Lowest energy at 2 flux quanta per cell in a rectangular lattice with plane group p2mm

A spinless charge in the infinite plane has H = (−i∇ − A)² + V, with

V = −0.05 C₁ + 0.1 C₂
C₁ = cos y
C₂ = cos x cos y

The coordinates are the phases bᵢ·r of the cell's reciprocal basis, so ∇² = ∂x² + 0.5∂y², with energies in units of ħ²b₁²/2m. Reciprocal vectors G = (h, j) have integer entries, and |G|² = h² + 0.5j². Lengths are in units of 1/b₁. The field B = curl A is uniform, and B times the cell's area is 2π × 2. Bound the bottom E₀ of the spectrum.

Bounds are rounded outwards (lower ones down, upper ones up) unless marked ≈, and the factors exp(−X/2) and √(1 − exp(−X)) below are rounded up. Percentages come from the printed numbers.

The cell's area is 4π²/√0.5, so B ≈ 0.2250791, and without V the Landau levels are (2n + 1)B. Term by term, V ≥ v = −(0.05×1 + 0.1×1) = −0.15. Hence E₀ ≥ B + v ≥ 0.0750. By the diamagnetic inequality, E₀ is also at least its value with no field, which plane waves put above −0.0042. To mix the two, let K = (−i∇ − A)² ≥ B and write H = 0.9K + (0.1K + V). The bracket is at least the bottom of −0.1∇² + V, which plane waves put above −0.0410. So E₀ ≥ 0.9B − 0.0410 ≥ 0.1615, better than either.

Let P project on the lowest Landau level. It turns a wave exp(iG·r) into exp(−X/2) times a unitary, with X = |G|²/2B. These are the waves of V and V²:

wave | G² | sum of coefficients' sizes ≤ | X | exp(−X/2) ≤
C₁ | 0.5 | 1 | 1.1107 | 0.574
C₂ | 1.5 | 1 | 3.3322 | 0.189
C₃ = cos x | 1 | 1 | 2.22 | 0.330
C₄ = cos 2y | 2 | 1 | 4.44 | 0.109
C₅ = cos x cos 2y | 3 | 1 | 6.66 | 0.036
C₆ = cos 2x | 4 | 1 | 8.89 | 0.012
C₇ = cos 2x cos 2y | 6 | 1 | 13.3 | 0.002

So ‖PVP‖ ≤ 0.05×0.574 + 0.1×0.189 = 0.0476. Each wave leaks out of the level with amplitude √(1 − exp(−X)), so the squared coupling to higher levels is at most (0.05×0.819 + 0.1×0.982)² ≤ 0.01937. It's also at most ‖PV²P‖, and
V² = 0.00375 − 0.005 C₃ + 0.00375 C₄ − 0.005 C₅ + 0.0025 C₆ + 0.0025 C₇
makes that at most 0.00375 + 0.005×0.33 + 0.00375×0.109 + 0.005×0.036 + 0.0025×0.012 + 0.0025×0.002 ≤ 0.00603. The two blocks of H are at least B − 0.0476 ≥ 0.17747 and 3B + v ≥ 0.52523. The 2×2 matrix with that diagonal and squared coupling 0.00603 gives E₀ ≥ 0.1609, which is no improvement. From above, the level's Gaussian state damps each wave by exp(−X). Centred at (1, 0)π, where C₁ ≈ 1.00 and C₂ ≈ −1.00, it gives E₀ ≤ 0.2051.

The unitaries for (1, 0) and (0, 1) commute up to exp(±2πi × 1/2), so they reduce to 2×2 clock and shift matrices, times phases exp(iθ₁) and exp(iθ₂). Now let P keep N levels. At each θ, Ritz's method gives an upper bound. Any E < (2N + 1)B + v is a lower one if no eigenvalue falls below it on subtracting [PV²P − (PVP)²]/[(2N + 1)B + v − E] (Schur). The best state's energy is stationary in θ, so a grid of half-spacing δ misses it by at most ½Σ|V(G)|(|h| + |j|)²δ² ≈ 0.225δ², an allowance that the lower bounds include.

N | (2N + 1)B + v | E₀ ≥ | E₀ ≤ | width/(B − E₀) | allowance for θ | time
1 | 0.53 | 0.1859 | 0.1964 | 33% | 0.00019 | 0.4 s
2 | 0.98 | 0.1916 | 0.1956 | 13% | 2.1×10⁻⁵ | 0.7 s
4 | 1.88 | 0.19311 | 0.19339 | 0.88% | 2.1×10⁻⁵ | 1.5 s
8 | 3.68 | 0.193223 | 0.193251 | 0.088% | 2.1×10⁻⁵ | 2.1 s

So 0.193223 ≤ E₀ ≤ 0.193251, and the lattice lowers the energy by between 0.031828 and 0.031857. The lowest level's upper bound alone finds 90% of the proved 0.031828. At other fields:

flux quanta | B | E₀ | B − E₀
0 | 0 | [−0.0042, −0.0041] | [0.0041, 0.0042]
1 | 0.11254 | [0.0897, 0.0899] | [0.0226, 0.0229]
2 | 0.2250791 | [0.193223, 0.193251] | [0.031828, 0.031857]
4 | 0.45016 | [0.3984, 0.3985] | [0.0516, 0.0518]